Is there a gap in a qubit chain with the move 0011 ↔ 0101?

Each site of an infinite chain has the states |0⟩, |1⟩, and H = Σhᵢ, where hᵢ acts on 4 consecutive sites as P₁ + P₂, with orthogonal projectors on
P₁: 3|0011⟩ + 2|0101⟩
P₂: the span of |1000⟩, |1011⟩, |1110⟩
Bound Δ, the infimum of the positive spectrum over all finite defects and domain walls between zero-energy states.

All bounds are rounded outwards (lower ones down, upper ones up). The percentage width comes from the printed bounds.

The moves conserve the count N(1). Up to period 3, the repeating patterns on which no term acts are 0, 1 and 001.

Upper bounds. H maps a finite defect in such patterns only to other shapes and positions of it, and any positive level among these is at least Δ. A search of thousands of defects for low levels gave these examples:
- …000 111… and …000 10 111… form a closed class, which stays in place. On it 13H = [[9,6], [6,17]]. Here the lowest level is (13 − 2√13)/13 ≤ 0.4453.
- …000 1001 010010… and …000 10001 100100… form a closed class, which stays in place. On it 13H = [[4,6], [6,22]]. Here the lowest level is (13 − 3√13)/13 ≤ 0.1680.
- …001001 100100…, …010010 1 010010… and …100100 011 010010… form a closed class, which stays in place. On it 13H = [[9,6,0], [6,8,6], [0,6,22]]. Here the lowest level is (13 − √133)/13 ≤ 0.112880.

On 5 sites, h₁+h₂ splits the strings on which it acts into connected classes:
00011 00101 (and 2 more with this spectrum): [[9,6], [6,4]]/13, eigenvalues 0, 1
00111 01011: [[9,6], [6,17]]/13, characteristic polynomial 13x² − 26x + 9, eigenvalues (13 − 2√13)/13, (13 + 2√13)/13
01000 (and 10 more with this spectrum): 1

On 7 sites, h₁+h₂+h₃+h₄ has these classes:
0000011 0000101 (and 6 more with this spectrum): [[9,6], [6,4]]/13, eigenvalues 0, 1
0000111 0001011 (and 4 more with this spectrum): [[9,6], [6,17]]/13, characteristic polynomial 13x² − 26x + 9, eigenvalues (13 − 2√13)/13, (13 + 2√13)/13
0001000 (and 38 more with this spectrum): 1
0001101 0010011 0010101 (and 2 more with this spectrum): [[9,0,6], [0,9,6], [6,6,8]]/13, eigenvalues 0, 9/13, 17/13
0001110 0010110 (and 7 more with this spectrum): [[22,6], [6,17]]/13, eigenvalues 1, 2
0011011 0100111 0101011: [[22,0,6], [0,9,6], [6,6,21]]/13, characteristic polynomial 169x³ − 676x² + 777x − 234, eigenvalues 0.472, 1.34, 2.19
0011110 0101110: [[22,6], [6,30]]/13, characteristic polynomial 13x² − 52x + 48, eigenvalues (26 − 2√13)/13, (26 + 2√13)/13
0100011 0100101 (and 2 more with this spectrum): [[22,6], [6,4]]/13, characteristic polynomial 13x² − 26x + 4, eigenvalues (13 − 3√13)/13, (13 + 3√13)/13
0111000 (and 13 more with this spectrum): 2

Lower bounds. Let εₘ be the least nonzero level of m consecutive terms with open ends. Terms more than 3 apart commute, so their products are ≥ 0, and ‖h‖ ≤ 1. Squaring the block and adding its translates, as Knabe did, then gives Δ ≥ (mεₘ − 3²)/(m − 3), which no length below makes positive. More flexibly, a semidefinite program makes Σᵢⱼhᵢhⱼ/(m − |i − j|) − γΣhᵢ/m + Y⊗1 − 1⊗Y ≥ 0 on the block, where Y acts on the excited states of m − 1 terms, within each class of strings that they connect. Over all translates Y cancels and only distant products are missing, so H² ≥ γH and Δ ≥ γ.
m | largest matrix | εₘ ≥ | in the class of | unknowns in Y | γ | seconds
4 | 3 | 0.1679 | 0100011 | 50 | 0.1044 | 0.2
5 | 5 | 0.1128 | 10001101 | 126 | 0.1113 | 0.5
6 | 5 | 0.1128 | 010001101 | 299 | 0.112879 | 1
7 | 8 | 0.1128 | 0010001101 | – | not run | 0.1
8 | 8 | 0.1128 | 00010001101 | – | not run | 0.2
9 | 13 | 0.1128 | 000010001101 | – | not run | 0.7

What mattered at m = 6. Each version of that inequality is limited by a worst block state (uncertified), whose products at distance 0, 1, … add up to about the best γ, in units of its energy. With Y = 0 it has 15, 29, 17, 33, 2, 4% of its energy on successive terms (averaged over degenerate states), whereas Y forces equal shares.
version | % of its energy in the leading parts of h | products by distance | γ
Y = 0 | P₁: 56, P₂: 44 | 1.000, ≈0, −1.331, ≈0, ≈0, ≈0 | none
no products beyond distance 3 | P₁: 56, P₂: 44 | 1.000, ≈0, −0.887, ≈0 | 0.112879
full | P₁: 56, P₂: 44 | 1.000, ≈0, −0.887, ≈0, ≈0, ≈0 | 0.112879

So 0.112879 ≤ Δ ≤ 0.112880, a width of under 0.001% of the upper bound.